A moment hierarchy for spins 1/2 on a triangulated polyhedron with 20 vertices

All 20 sites have spin s = 1/2. H = Σ J Sᵢ·Sⱼ over 54 bonds:
J = 1 on the path 1–2–…–20, 1–4, 1–8, 1–15, 2–4, 2–6, 2–7, 2–8, 3–5, 3–6, 4–14, 4–15, 5–10, 5–12, 5–14, 6–9, 6–10, 7–9, 8–15, 8–17, 9–17, 9–20, 10–12, 10–20, 11–19, 11–20, 12–14, 12–19, 13–16, 13–19, 14–16, 15–17, 16–18, 16–19, 17–20, 18–20
It has 1,048,576 states and 12 site symmetries. Enclose its ground-state energy E₀.

Bounds are rounded outwards (lower ones down, upper ones up). Gaps and percentages come from the printed bounds.

Luttinger–Tisza. As a matrix, J + diag(μ) ⪰ 0 for μ = 2 on {1,3,7,11,13,18} and 3 on {2,4,5,6,8,9,10,12,14,15,16,17,19,20}. Then H + ½Σ μSᵢ² is a sum of squares, and E₀ ≥ −½Σ μ s(s+1) = −½(6×2×0.75 + 14×3×0.75) ≥ −20.250. With s² instead, unentangled states have ⟨H⟩ ≥ −6.750.

Or split H into solvable pieces and their symmetry images, and add up the minima. S(A) sums the spins on the sites A:
  0.25 S(1,2,4)² ≥ 0.25×(1/2)×(3/2) = 0.1875 [12 images]
  0.25 S(1,4,15)² ≥ 0.25×(1/2)×(3/2) = 0.1875 [12 images]
  0.25 S(4,5,14)² ≥ 0.25×(1/2)×(3/2) = 0.1875 [12 images]
Pairs in several pieces get their full J: 2×0.5 = 1 on 1–2, 1–4, 1–15, 2–4, 4–5, 4–14, 5–10 (and pairs equivalent by symmetry). Subtract the squares' s(s+1) terms, 27×0.75 = 20.25. So E₀ ≥ 12×0.1875 + 12×0.1875 + 12×0.1875 − 20.25 = −13.5. Luttinger–Tisza's optimum would make 0.25 S(1,2,4)² ≈ 0.00, below its minimum.

Singlets on 1–15, 2–7, 3–6, 4–14, 5–10, 8–17, 9–20, 11–19, 12–13, 16–18 give E₀ ≤ −10×0.75 = −7.5.

Matrix-product states of spin 0 keeping 10, 30, 100 and 252 multiplets (2 s) certify E₀ ≤ −10.491, −10.672, −10.701 and −10.701. From below, minimize ⟨H⟩ over moments that obey ⟨O†O⟩ ≥ 0 for O in a growing span of operators, and two commutator conditions that any ground state meets. Quadratics are Sᵢ·Sⱼ, Sᵢ×Sⱼ and the symmetric traceless tensors SᵢᵃSⱼᵇ. Gaps are relative to the best trial energy, −10.701:
  the identity and the 20 spins, which is Luttinger–Tisza with the best μ (28 moments, <0.1 s): E₀ ≥ −20.250, gap 89%
  + quadratics on the 54 bonds (359 moments, 0.1 s): E₀ ≥ −11.658, gap 8.9%
  + quadratics on 138 pairs within distance 2 (1290 moments, 2 s): E₀ ≥ −11.396, gap 6.5%
  + quadratics on all 190 pairs (1390 moments, 3 s): E₀ ≥ −11.303, gap 5.6%
  + ⟨[H, Sᵢ·Sⱼ×Sₖ]⟩ = 0 (1390 moments, 3 s): E₀ ≥ −11.282, gap 5.4%
  + ⟨[O†, [H, O]]⟩ ≥ 0 (1390 moments, 12 s): E₀ ≥ −11.173, gap 4.4%
So −0.5587 ≤ E₀/20 ≤ −0.5350. Entanglement gains at least −6.75 + 10.701 = 3.951, and the enclosure's width, 0.472, is 12% of that.

The quadratics gain 8.947 in reaching −11.303. That bound falls to −11.377 (under 1% of the gain lost) without Sᵢ·Sⱼ, falls to −11.377 (under 1% of the gain lost) without Sᵢ×Sⱼ and falls to −11.313 (under 1% of the gain lost) without the tensors.

Uncertified mean ⟨Sᵢ·Sⱼ⟩ in the last relaxation (trial state in brackets), for 69 of the 190 pairs:
  distance 1: −0.256 (−0.262) on 6 pairs like 1–2, −0.254 (−0.273) on 12 pairs like 1–4, −0.256 (−0.241) on 6 pairs like 1–15, −0.125 (−0.086) on 6 pairs like 2–4, −0.142 (−0.098) on 12 pairs like 4–5, −0.202 (−0.203) on 6 pairs like 4–14, −0.231 (−0.250) on 6 pairs like 5–10
  distance 2: 0.174 (0.165) on 6 pairs like 1–3
  distance 3: 0.081 (0.078) on 6 pairs like 1–10
  distance 4: −0.060 (−0.037) on 3 pairs like 1–11
The pieces' gap of 26% arises as the trial state's unrounded correlations give 0.25 S(1,2,4)² ≈ 0.25 against 0.1875, 0.25 S(1,4,15)² ≈ 0.26 against 0.1875 and 0.25 S(4,5,14)² ≈ 0.29 against 0.1875.

With ⟨H⟩ at most the trial energy, quadratics and commutators certify that in any ground state ⟨Sᵢ·Sⱼ⟩, averaged over the 6 pairs like 2–4, is in [−0.361, 0.144], which leaves its sign open. Likewise S(S+1) ≤ 3.7, so the total spin is at most 1.